The best order of 8 unequal inverse-square repellers in a linear harmonic trap

8 classical particles move on the x axis: 3 of kind A (charge q = 2, trap energy 0.5x²), 2 of kind B (charge q = 3, trap energy 0.5x²) and 3 of kind C (charge q = 9, trap energy 0.5x²). A pair at distance r adds qq′/r². Find the order in the ground state, and enclose its energy E₀.

Bounds, including the cost of other orders, are rounded outwards (lower ones down, upper ones up), and the closest rival's energy down and its slack up. Percentages come from the printed bounds.

Clusters first. Write each trap energy as kx²/2. The k total 8, so Lagrange's identity bounds the trap energy below by Σ_pairs kk′r²/16, and each pair can be minimized alone.
pair | number | energy | best r | minimum
AA | 3 | (1/16)r² + 4/r² | 2.828 | 1.0000
AB | 6 | (1/16)r² + 6/r² | 3.13 | 1.2247
AC | 9 | (1/16)r² + 18/r² | 4.12 | 2.1213
BB | 1 | (1/16)r² + 9/r² | 3.464 | 1.5000
BC | 6 | (1/16)r² + 27/r² | 4.559 | 2.5981
CC | 3 | (1/16)r² + 81/r² | 6 | 4.5000
So E₀ ≥ 60.02. The sum of a triple's three such pair energies has the minimum (certified as below) AAA 3.674 (×1), AAB 4.132 (×6), AAC 5.942 (×9), BAB 4.623 (×3), BAC 6.581 (×18), CAC 9.186 (×9), BBC 7.737 (×3), CBC 10.553 (×6), CCC 16.534 (×1). Each pair lies in 6 triples, and dividing the total by 6 gives E₀ ≥ 66.66. The 70 clusters of 4, divided by 15, give 73.67. The 56 clusters of 5, divided by 20, give 80.67.

In a fixed order each pair energy is convex in x′ − x, so it lies above its tangent at trial positions, a constant force 2qq′/r³. The particles then decouple. With G the net force on one from the others, minimizing kx²/2 − Gx gives E ≥ E_trial − Σ (kx − G)²/(2k) for that whole order. Take CBBAAACC at −5.7, −3.3, −1.86, −0.66, 0.39, 1.47, 3.29, 6.37. For each later particle, a row gives the distance, the pair energy and the force on that particle.
C₁ | 2.4, 4.6875, 3.9063 | 3.84, 1.8311, 0.9537 | 5.04, 0.7086, 0.2812 | 6.09, 0.4853, 0.1594 | 7.17, 0.3501, 0.0977 | 8.99, 1.0022, 0.223 | 12.07, 0.556, 0.0921
B₂ | 1.44, 4.3403, 6.0282 | 2.64, 0.8609, 0.6522 | 3.69, 0.4407, 0.2388 | 4.77, 0.2637, 0.1106 | 6.59, 0.6217, 0.1887 | 9.67, 0.2887, 0.0597
B₃ | 1.2, 4.1667, 6.9444 | 2.25, 1.1852, 1.0535 | 3.33, 0.5411, 0.325 | 5.15, 1.018, 0.3953 | 8.23, 0.3986, 0.0969
A₄ | 1.05, 3.6281, 6.9107 | 2.13, 0.8817, 0.8278 | 3.95, 1.1537, 0.5841 | 7.03, 0.3642, 0.1036
A₅ | 1.08, 3.4294, 6.3507 | 2.9, 2.1403, 1.4761 | 5.98, 0.5034, 0.1683
A₆ | 1.82, 5.4341, 5.9716 | 4.9, 0.7497, 0.306
C₇ | 3.08, 8.5385, 5.5445
particle | G | kx | slack
C₁ | −5.7134 | −5.7 | 9.0×10⁻⁵
B₂ | −3.3719 | −3.3 | 0.0026
B₃ | −1.8332 | −1.86 | 0.00036
A₄ | −0.5484 | −0.66 | 0.0062
A₅ | 0.3673 | 0.39 | 0.00026
A₆ | 1.4342 | 1.47 | 0.00064
C₇ | 3.2943 | 3.29 | 9.2×10⁻⁶
C₈ | 6.3711 | 6.37 | 6.1×10⁻⁷
The rows' pair energies sum to 9.6208 + 6.816 + 7.3096 + 6.0277 + 6.0731 + 6.1838 + 8.5385, and the trap adds 50.4946. The minimum for CBBAAACC is therefore in [101.053, 101.065].

trial for CBBAAACC | lower | upper | gap/E₀
equal spacing 1.7 from −5.95, matched to the equilibrium | −820 | 126 | 936%
equilibrium rounded to 0.1 | 99.4 | 101.2 | 1.8%
equilibrium rounded to 0.01 | 101.053 | 101.065 | 0.012%
equilibrium rounded to 0.001 | 101.06325 | 101.06365 | 0.00040%
Measured from the final upper bound, the cluster bounds leave 41%, 34%, 27% and 20%.

The closest rival, CBABAACC, taken at −5.66, −3.26, −1.96, −0.76, 0.42, 1.5, 3.32, 6.4, has the unbalanced forces 0.01, −0.049, 0.096, 0.03, −0.117, 0.015, 0.036, −0.02, so it can't go below its energy less its slack, 101.420 − 0.015 = 101.405. Certifying all 280 orders (up to reflection) at their equilibria, in interval arithmetic, took 0.4 s. The table has the lowest 14 and the highest two.
rank | order | spacings | E, at least
1 | CBBAAACC | 2.40, 1.45, 1.20, 1.05, 1.08, 1.82, 3.08 | 101.06363
2 | CBABAACC | 2.40, 1.30, 1.20, 1.18, 1.08, 1.82, 3.08 | 101.420
3 | CBAAABCC | 2.40, 1.30, 1.07, 1.04, 1.20, 2.00, 3.07 | 101.510
4 | CBAABACC | 2.40, 1.30, 1.07, 1.17, 1.21, 1.83, 3.07 | 101.544
5 | CABBAACC | 2.22, 1.29, 1.34, 1.18, 1.08, 1.82, 3.07 | 102.24
6 | CABAABCC | 2.23, 1.29, 1.20, 1.05, 1.20, 1.99, 3.06 | 102.25
7 | CABABACC | 2.22, 1.29, 1.20, 1.17, 1.21, 1.83, 3.07 | 102.30
8 | CAABABCC | 2.22, 1.16, 1.19, 1.18, 1.21, 1.99, 3.06 | 102.70
9 | CAABBACC | 2.22, 1.16, 1.19, 1.31, 1.21, 1.83, 3.07 | 102.81
10 | CAAABBCC | 2.22, 1.15, 1.07, 1.17, 1.34, 2.00, 3.06 | 102.92
11 | CBAAACBC | 2.40, 1.30, 1.07, 1.06, 1.68, 1.97, 2.42 | 104.13
12 | CACAABBC | 2.28, 1.78, 1.69, 1.06, 1.20, 1.44, 2.39 | 104.48
13 | CACABABC | 2.28, 1.78, 1.70, 1.19, 1.19, 1.30, 2.39 | 104.93
14 | CABAACBC | 2.22, 1.29, 1.20, 1.06, 1.68, 1.97, 2.42 | 104.93
279 | AACCCBBA | 1.23, 1.62, 2.41, 2.38, 1.75, 1.36, 1.36 | 143.45
280 | AABCCCBA | 1.23, 1.19, 1.74, 2.38, 2.42, 1.82, 1.35 | 144.01
The first equilibrium's energy is at most 101.06364. So 101.06363 ≤ E₀ ≤ 101.06364, and the ground state is CBBAAACC. Any inequivalent order costs at least 0.35 more, about 0.35% of E₀.